Two-electron density-matrix bounds for H₂CBH, (10e, 11o)

The model geometry is planar C2v, with these bond lengths in Å: B–C 1.39; B–H1 1.19; C–H2, C–H3 1.09. Angles: C–B–H1 180°, H2–C–B 122°. H is the Coulomb Hamiltonian of 10 electrons in the 11 natural orbitals of a ¹A₁ CASSCF/cc-pVDZ solution, with 2 inner orbitals (2 a₁) kept full. This finite model is defined by its integrals in double precision, and its lower bounds say nothing about the continuum.

Orbitals (C2v labels; main atomic weights):
1 (a₁): σ(B–C, B–H, C–H); C 2s 41%, B 2s 26%, H2/H3 1s 19%
2 (a₁): σ(B–H1); B 2p 37%, H1 1s 37%
3 (a₁): σ(B–C); C 2p 57%, H2/H3 1s 20%
4 (b₂): σ(C–H); C 2p 54%, H2/H3 1s 40%
5 (b₁): π(B–C); C 2p 57%, B 2p 43%
6 (b₁): π*(B–C); B 2p 55%, C 2p 43%
7 (a₁): σ*(B–C, B–H1); B 2s 52%, H1 1s 25%
8 (a₁): σ*(C–H); H2/H3 1s 53%, C 2s 25%
9 (b₂): σ*(C–H); H2/H3 1s 57%, C 2p 32%
10 (b₂): mixed; B 2p 58%, C 2p 9%, non-valence 32%
11 (a₁): σ*(B–C, B–H1); B 2p 45%, H1 1s 26%

The determinant Φ with occupations |22222000000⟩ lies at −64.2254 hartree. E is H's lowest singlet eigenvalue, in millihartree (mEh) from there, and −E will be called the correlation energy. How closely does each positivity condition bound E, and what does it forbid?

Energy bounds are rounded outwards (lower ones down, upper ones up). The gaps and percentages that follow come from the printed numbers, and are rounded down where marked ≥.

⟨H⟩ is linear in the one- and two-electron density matrices (the moments), so its minimum under conditions that every state obeys is a lower bound, here certified in interval arithmetic. The minimizing moments are called the optimum. With annihilators a, occupations n = a†a and their total N, ⟨B†B⟩ ≥ 0 for any linear combination B of monomials aa (D), a†a† (Q) or a†a (G). For aaa (T1) or a†aa (T2), the three-electron terms cancel in ⟨B†B + BB†⟩ ≥ 0. The moments are spin-invariant, and obey the sum rules ⟨X(N − 10)⟩ = ⟨XS_z⟩ = 0 for X = 1 or a†a. So the 10 electrons form 15 singlet and 30 triplet pairs, and the 12 holes 21 and 45. The 1,225 distinct moments fill blocks of these sizes.
operators | A₁ | A₂ | B₁ | B₂
D, Q, spin 0 | 30 | 6 | 12 | 18
D, Q, spin 1 | 19 | 6 | 12 | 18
G, spin 0 | 49 | 12 | 24 | 36
G, spin 1 | 49 | 12 | 24 | 36
T1, spin 1/2 | 148 | 72 | 92 | 128
T1, spin 3/2 | 44 | 36 | 36 | 49
T2, spin 1/2 | 450 | 216 | 278 | 387
T2, spin 3/2 | 192 | 108 | 128 | 177

H couples Φ by V = 127 mEh to a function with occupations |22220200000⟩ that lies Δ = 703 above it, so those two alone reach about Δ/2 − √(V² + Δ²/4) = −22. Full CI (15,800 ¹A₁ functions) gives a state Ψ with the leading weights |22222000000⟩ 0.924, |22220200000⟩ 0.020, |22202000200⟩ 0.0043, |22211100010⟩ 0.0043, |22112001100⟩ 0.0038, |22121110000⟩ 0.0038 and occupations 1.983, 1.980, 1.970, 1.970, 1.938, 0.062, 0.026, 0.023, 0.022, 0.014, 0.012. Ψ proves E ≤ −124.573 and is numerically exact, so a lower bound's gap to that is its own slack. Among cheaper upper bounds, CISD (163 functions) gives −116.3, CISDT (959 functions) gives −117.3 and CISDTQ (3,579 functions) gives −124.30.

In the ladder, Pauli caps each spin orbital at one electron. An eigenvalue is the least value of a condition's mean square over B with coefficients of norm 1, and the last column has those below −10⁻⁵ of the next two conditions, at each optimum.
conditions | E ≥ | gap | gap over −E | seconds | eigenvalues
D | −6965 | 6840.427 | 5491% | 0.5 | Q −4.0, G −20
D+Pauli | −4810 | 4685.427 | 3761% | 0.6 | Q −1.0, G −6.9
DQ | −1875 | 1750.427 | 1405% | 0.6 | G −3.7, T1 −0.50
DG | −164.9 | 40.327 | 32% | 0.8 | Q −0.040, T1 −0.039
DQG | −157.6 | 33.027 | 27% | 0.9 | T1 −0.011, T2 −0.019
DQG+T1 | −137.02 | 12.447 | 10% | 2.3 | T2 −0.0046
DQG+T2 | −125.295 | 0.722 | 0.58% | 20 | –
DQG+T1+T2 | −125.295 | 0.722 | 0.58% | 23 | –

D alone lets orbital 2 [σ(B–H1)] hold 4.62 electrons, and Pauli closes 32% of the D gap.

The D+Pauli optimum violates Q, for example on orbitals 2 [σ(B–H1)] and 3 [σ(B–C)]. For B = a†₂↑a†₃↑, B†B = (1−n₂↑)(1−n₃↑) = 1 − n₂↑ − n₃↑ + n₂↑n₃↑ has the rounded mean 0.000 in Ψ, but −0.827 in that optimum. In all, Q closes 63% of the D+Pauli gap. Imposing this inequality alone gives E ≥ −4803, or 0.2% of the gain from Q. All of Q on these 2 orbitals gives E ≥ −4706, or 3.5% of that gain.

The DQ optimum violates G, for example on orbitals 5 [π(B–C)] and 6 [π*(B–C)]. For B = a†₅↑a₆↑, B†B = (1−n₅↑)n₆↑ = n₆↑ − n₅↑n₆↑ has the mean 0.028 in Ψ, but −1.312 in that optimum. In all, G closes 98% of the DQ gap. Imposing this inequality alone gives E ≥ −1864, or 0.6% of the gain from G. All of G on these 2 orbitals gives E ≥ −1862, or 0.8% of that gain.

The DG optimum violates Q, for example on orbitals 4 [σ(C–H)], 5 [π(B–C)] and 6 [π*(B–C)]. Take B₁ = a†₆↑a†₆↓, B₂ = a†₅↑a†₅↓ and B₃ = a†₄↑a†₄↓.
rounded mean of | Ψ | DG
B₁†B₁ = (1−n₆↑)(1−n₆↓) = 1 − n₆↑ − n₆↓ + n₆↑n₆↓ | 0.960 | 0.957
B₂†B₂ = (1−n₅↑)(1−n₅↓) = 1 − n₅↑ − n₅↓ + n₅↑n₅↓ | 0.022 | 0.027
B₃†B₃ = (1−n₄↑)(1−n₄↓) = 1 − n₄↑ − n₄↓ + n₄↑n₄↓ | 0.007 | 0.008
B₁†B₂ = a₆↓a₆↑a†₅↑a†₅↓ = a†₅↑a†₅↓a₆↓a₆↑ | −0.141 | −0.145
B₁†B₃ = a₆↓a₆↑a†₄↑a†₄↓ = a†₄↑a†₄↓a₆↓a₆↑ | −0.004 | −0.028
B₂†B₃ = a₅↓a₅↑a†₄↑a†₄↓ = a†₄↑a†₄↓a₅↓a₅↑ | 0.002 | −0.011
For B = B₁ + 4B₂ + 4B₃, the last column gives ⟨B†B⟩ = 0.957 + 16×0.027 + 16×0.008 − 8×0.145 − 8×0.028 − 32×0.011 = −0.219, against 0.328 in Ψ. In all, Q closes 18% of the DG gap. Imposing this 3×3 block alone gains next to nothing. All of Q on these 3 orbitals gains next to nothing.

The DQG optimum violates T1, for example on orbitals 4 [σ(C–H)], 5 [π(B–C)], 6 [π*(B–C)], 9 [σ*(C–H)] and 10 [mixed]. Take B₁ = a₁₀↓a₉↑a₆↑ and B₂ = a₉↑a₅↑a₄↓ (braces are anticommutators).
rounded mean of | Ψ | DQG
{B₁†, B₁} = n₆↑n₉↑n₁₀↓ + (1−n₆↑)(1−n₉↑)(1−n₁₀↓) = 1 − n₆↑ − n₉↑ − n₁₀↓ + n₆↑n₉↑ + n₆↑n₁₀↓ + n₉↑n₁₀↓ | 0.9542 | 0.9567
{B₂†, B₂} = n₄↓n₅↑n₉↑ + (1−n₄↓)(1−n₅↑)(1−n₉↑) | 0.0062 | 0.0007
{B₁†, B₂} = −[n₉↑ + (1−n₉↑)]a†₆↑a†₁₀↓a₅↑a₄↓ = −a†₆↑a†₁₀↓a₅↑a₄↓ | 0.0369 | 0.0552
In the last column the cross term's size exceeds the Cauchy–Schwarz limit √(0.9567×0.0007) = 0.0259. For B = B₁ − 12B₂, ⟨B†B + BB†⟩ = 0.9567 + 144×0.0007 − 24×0.0552 = −0.2673, against 0.9614 in Ψ. In all, T1 closes 62% of the DQG gap. Imposing this 2×2 block alone gains next to nothing. All of T1 on these 5 orbitals gives E ≥ −157.0, or 2.9% of the gain from T1.

The DQG optimum violates T2, for example on orbitals 4 [σ(C–H)], 6 [π*(B–C)] and 9 [σ*(C–H)]. For B = a†₆↑a₉↑a₄↑, {B†, B} = n₄↑(1−n₆↑)n₉↑ + (1−n₄↑)n₆↑(1−n₉↑) = n₆↑ − n₄↑n₆↑ + n₄↑n₉↑ − n₆↑n₉↑ has the mean 0.005 in Ψ, but −0.002 in that optimum. In all, T2 closes 98% of the DQG gap. Imposing this inequality alone gains next to nothing. All of T2 on these 3 orbitals gives E ≥ −157.4, or 0.6% of the gain from T2.

The DQG+T1 optimum violates T2, for example on orbitals 3 [σ(B–C)], 4 [σ(C–H)], 8, 9 [σ*(C–H)] and 10 [mixed]. Take B₁ = a†₄↓a₁₀↑a₉↑, B₂ = a†₃↓a₁₀↑a₈↑, B₃ = a†₉↓a₁₀↑a₄↑ and B₄ = a†₁₀↓a₉↑a₄↑, with {B₂†, B₄} = 0.
rounded mean of | Ψ | DQG+T1
{B₁†, B₁} = (1−n₄↓)n₉↑n₁₀↑ + n₄↓(1−n₉↑)(1−n₁₀↑) = n₄↓ − n₄↓n₉↑ − n₄↓n₁₀↑ + n₉↑n₁₀↑ | 0.97482 | 0.97425
{B₂†, B₂} = (1−n₃↓)n₈↑n₁₀↑ + n₃↓(1−n₈↑)(1−n₁₀↑) | 0.97310 | 0.97214
{B₃†, B₃} = n₄↑(1−n₉↓)n₁₀↑ + (1−n₄↑)n₉↓(1−n₁₀↑) | 0.00738 | 0.00797
{B₄†, B₄} = n₄↑n₉↑(1−n₁₀↓) + (1−n₄↑)(1−n₉↑)n₁₀↓ | 0.00468 | 0.00381
{B₁†, B₂} = −[n₁₀↑ + (1−n₁₀↑)]a†₃↓a†₉↑a₈↑a₄↓ = −a†₃↓a†₉↑a₈↑a₄↓ | −0.00396 | −0.00418
{B₁†, B₃} = −[n₁₀↑ + (1−n₁₀↑)]a†₉↑a†₉↓a₄↓a₄↑ = −a†₉↑a†₉↓a₄↓a₄↑ | 0.06676 | 0.07367
{B₁†, B₄} = [n₉↑ + (1−n₉↑)]a†₁₀↑a†₁₀↓a₄↓a₄↑ = a†₁₀↑a†₁₀↓a₄↓a₄↑ | −0.03150 | −0.03464
{B₂†, B₃} = [n₁₀↑ + (1−n₁₀↑)]a†₈↑a†₉↓a₄↑a₃↓ = a†₈↑a†₉↓a₄↑a₃↓ | −0.03118 | −0.03429
{B₃†, B₄} = −[n₄↑ + (1−n₄↑)]a†₁₀↑a†₁₀↓a₉↓a₉↑ = −a†₁₀↑a†₁₀↓a₉↓a₉↑ | −0.00333 | −0.00452
For B = 2B₁ − B₂ − 36B₃ − 25B₄, the last column gives ⟨B†B + BB†⟩ = 4×0.97425 + 0.97214 + 1296×0.00797 + 625×0.00381 + 4×0.00418 − 144×0.07367 + 100×0.03464 − 72×0.03429 − 1800×0.00452 = −0.15313, against 2.67530 in Ψ. In all, T2 closes 94% of the DQG+T1 gap. Imposing this 4×4 block alone gains next to nothing. All of T2 on these 5 orbitals gives E ≥ −136.94, or 0.7% of the gain from T2.

The optima's moments, here and above, are uncertified. In this selection, n with no arrow counts both spins, and S is an orbital's spin.
rounded mean of | Ψ | DQG+T1+T2 | DQG+T1 | DQG | DQ
n₁ | 1.983 | 1.983 | 1.980 | 1.972 | 1.059
n₂ | 1.980 | 1.980 | 1.977 | 1.972 | 1.021
n₃ | 1.970 | 1.970 | 1.966 | 1.964 | 1.069
n₄ | 1.970 | 1.969 | 1.966 | 1.965 | 1.067
n₅ | 1.938 | 1.938 | 1.927 | 1.914 | 0.987
n₆ | 0.062 | 0.063 | 0.068 | 0.076 | 0.940
n₇ | 0.026 | 0.027 | 0.032 | 0.036 | 0.784
n₈ | 0.023 | 0.023 | 0.025 | 0.031 | 0.918
n₉ | 0.022 | 0.022 | 0.027 | 0.031 | 0.896
n₁₀ | 0.014 | 0.014 | 0.018 | 0.023 | 0.833
n₁₁ | 0.012 | 0.013 | 0.013 | 0.015 | 0.426
a†₆↑a†₆↓a₅↓a₅↑ | −0.141 | −0.142 | −0.143 | −0.142 | −0.113
a†₉↑a†₉↓a₄↓a₄↑ | −0.067 | −0.067 | −0.074 | −0.076 | −0.189
a†₇↑a†₇↓a₂↓a₂↑ | −0.050 | −0.051 | −0.055 | −0.062 | −0.026
S₅·S₆ | −0.008 | −0.008 | −0.008 | −0.008 | 1.336
S₄·S₁₀ | −0.006 | −0.006 | −0.007 | −0.006 | 0.226

So −125.295 ≤ E ≤ −124.573. CISD provably holds at least 116.3/157.6 ≥ 73.7% of the correlation energy by DQG, and 116.3/125.295 ≥ 92.8% by DQG+T1+T2.